Ground-state bootstrap of coupled anharmonic modes

On the whole of ℝ³, with ħ = 1, H = ½(p_x² + p_y² + p_z²) + V and
  V = 0.5x² + 0.25x⁴ − 0.5y² + y⁴ + 0.5z² + 0.1z⁴ + 0.25xy + 0.25xz².
Bound the ground energy E₀ on both sides.

Bounds, including derived ones, are rounded outwards (lower ones down, upper ones up). Widths and growth factors come from the printed numbers.

The ground state is invariant under z → −z. The partial derivatives of V are
  V_x = x³ + 0.25z² + x + 0.25y
  V_y = 4y³ + 0.25x − y
  V_z = 0.4z³ + 0.5xz + z
Stationarity, ⟨[H, O]⟩ = 0, gives
  O = xp_x: ⟨p_x²⟩ = ⟨x⁴⟩ + 0.25⟨xz²⟩ + ⟨x²⟩ + 0.25⟨xy⟩
  O = yp_y: ⟨p_y²⟩ = 4⟨y⁴⟩ + 0.25⟨xy⟩ − ⟨y²⟩
  O = zp_z: ⟨p_z²⟩ = 0.4⟨z⁴⟩ + 0.5⟨xz²⟩ + ⟨z²⟩
  O = p_x: ⟨x³⟩ + 0.25⟨z²⟩ + ⟨x⟩ + 0.25⟨y⟩ = 0
  O = p_y: 4⟨y³⟩ + 0.25⟨x⟩ − ⟨y⟩ = 0
So E₀ = ⟨ε⟩, with ε = 0.75x⁴ + 3y⁴ + 0.3z⁴ + 0.625xz² + x² + 0.5xy − y² + z².

Every state has ⟨O†O⟩ ≥ 0, and the ground state also has ⟨O†[H, O]⟩ ≥ 0, as O cannot lower its energy. For O = ∂_x + W, with a polynomial W, these are ⟨P⟩ ≥ 0 and ⟨N⟩ ≥ 0, where
  P = xV_x + W² − W_x, N = ½V_xx − 2WV_x + 0.5|∇W|², and likewise in the other variables.

From below:
  O = ∂_x + 1.2x + 0.1y + 0.2z²: P₁ = x⁴ + 0.04z⁴ + 0.73xz² + 0.04yz² + 2.44x² + 0.49xy + 0.01y² − 1.2
  O = ∂_y + 0.1x + y: P₂ = 4y⁴ + 0.01x² + 0.45xy − 1
  O = ∂_z + 1.1z: P₃ = 0.4z⁴ + 0.5xz² + 2.21z² − 1.1
  ε − 0.5P₁ − 0.5P₂ − 0.5P₃ = 0.25x⁴ + y⁴ + 0.08z⁴ + 0.01xz² − 0.02yz² − 0.225x² + 0.03xy − 1.005y² − 0.105z² + 1.65
This equals 1.27 + vᵀGv, where the positive pivots of G's Gaussian elimination show that it is a sum of squares:
  v = (z², y², x², y, x, 1), G = [0.08, 0, 0, −0.01, 0.005, −0.0525; 0, 1, 0, 0, 0, −0.52; 0, 0, 0.25, 0, 0, −0.12; −0.01, 0, 0, 0.035, 0.015, 0; 0.005, 0, 0, 0.015, 0.015, 0; −0.0525, −0.52, −0.12, 0, 0, 0.38], pivots ≈ 0.080, 1.0, 0.25, 0.034, 0.0075, 0.011
Hence E₀ ≥ 1.27.

From above:
  O = ∂_x + 1.7x: N₄ = −3.4x⁴ − 0.85xz² − 1.9x² − 0.85xy + 1.945
  O = ∂_y + 2.8y: N₅ = −22.4y⁴ − 1.4xy + 11.6y² + 3.42
  O = ∂_z + 1.3z: N₆ = −1.04z⁴ − 1.3xz² − 2z² + 0.25x + 1.345
  −ε − 0.33N₄ − 0.16N₅ − 0.43N₆ = 0.372x⁴ + 0.584y⁴ + 0.1472z⁴ + 0.2145xz² − 0.373x² + 0.0045xy − 0.856y² − 0.14z² − 0.1075x − 1.7674
This equals −2.28 + vᵀGv:
  v = (z², y², xy, x², x, 1), G = [0.1472, 0, 0, 0, 0.10725, −0.07; 0, 0.584, 0, −0.004, 0, −0.428; 0, 0, 0.008, 0, 0, 0.00225; 0, −0.004, 0, 0.372, 0, −0.229; 0.10725, 0, 0, 0, 0.085, −0.05375; −0.07, −0.428, 0.00225, −0.229, −0.05375, 0.5126], pivots ≈ 0.15, 0.58, 0.0080, 0.37, 0.0069, 0.019
Hence E₀ ≤ 2.28.

Give weight 1 to x, y and z and weight 2 to each momentum. Both conditions, for all O up to a total weight, and stationarity, for products of two such O, form a semidefinite program in the moments. Its least and greatest ⟨H⟩ bound E₀, and its duals are checked exactly. The width between the bounds is relative to the zero-point energy, E₀ − min V ≈ 1.76.

constraints | free moments | lower | upper | width | seconds
⟨V⟩ with position moments only | 21 | −0.0705 | none | — | 0.03
weight 2, without ⟨O†[H, O]⟩ ≥ 0 | 18 | 1.31 | none | — | 0.05
weight 2 (13 operators) | 28 | 1.31 | 2.23 | 0.52 | 0.06
weight 3 (32 operators) | 78 | 1.6833 | 1.737 | 0.031 | 0.5
weight 4 (71 operators) | 149 | 1.687771 | 1.6889 | 6.4×10⁻⁴ | 6
weight 5 (140 operators) | 297 | 1.68779443 | 1.6877969 | 1.4×10⁻⁶ | 70

Trial states give E₀ ≤ 1.6922 (Hartree product) and E₀ ≤ 1.68779451 (24 oscillator states a variable). The bootstrap's upper bound passes the first at weight 4.

With constraints left out at weight 3, each bound's distance from the opposite end of the best interval, [1.68779443, 1.68779451], grows by the factor in brackets:

restriction | lower | upper
momenta appear in no product | 1.6779 (×2.2) | 2.19 (×10)
no O above weight 2 mixes variables | 1.6831 (×1.0) | 1.741 (×1.1)
no O above weight 2 mixes three variables | 1.6833 (×1.0) | 1.737 (×1.0)
no O of weight 3 acts on x | 1.613 (×17) | 1.86 (×3.5)
no O of weight 3 acts on z | 1.648 (×8.9) | 1.80 (×2.3)

The same constraints bound other means. The further columns are uncertified.

mean of | certified at weight 3 | a loose optimum at weight 2, without ⟨O†[H, O]⟩ ≥ 0 | Hartree product state
x | [−0.061, −0.046] | −0.051 | −0.053
y | [−0.025, 0.037] | 0.0025 | 0.0058
x² | [0.3537, 0.3621] | 0.43 | 0.36
y² | [0.306, 0.341] | 0.50 | 0.33
z² | [0.4153, 0.4201] | 0.46 | 0.42
xy | [−0.028, −0.014] | −0.048 | −0.00031
y²z² | [0.127, 0.154] | 0.23 | 0.14
x²z² | [0.149, 0.165] | 0.20 | 0.15
x⁴ | [0.361, 0.377] | 0.19 | 0.36

The covariance of x and y is in [−0.030, −0.011], so they are anticorrelated. O = z − 0.09xz + 0.01yz has zero mean, ⟨O[H, O]⟩ ≤ 0.5091 and ⟨O²⟩ ≥ 0.4226, so E₁ − E₀ ≤ 1.205 (diagonalization gives 1.190). The harmonic approximation min V + ½Σω, with min V ≈ −0.0705 and ω ≈ 0.968, 0.998, 1.496, gives 1.6605, which is provably too low.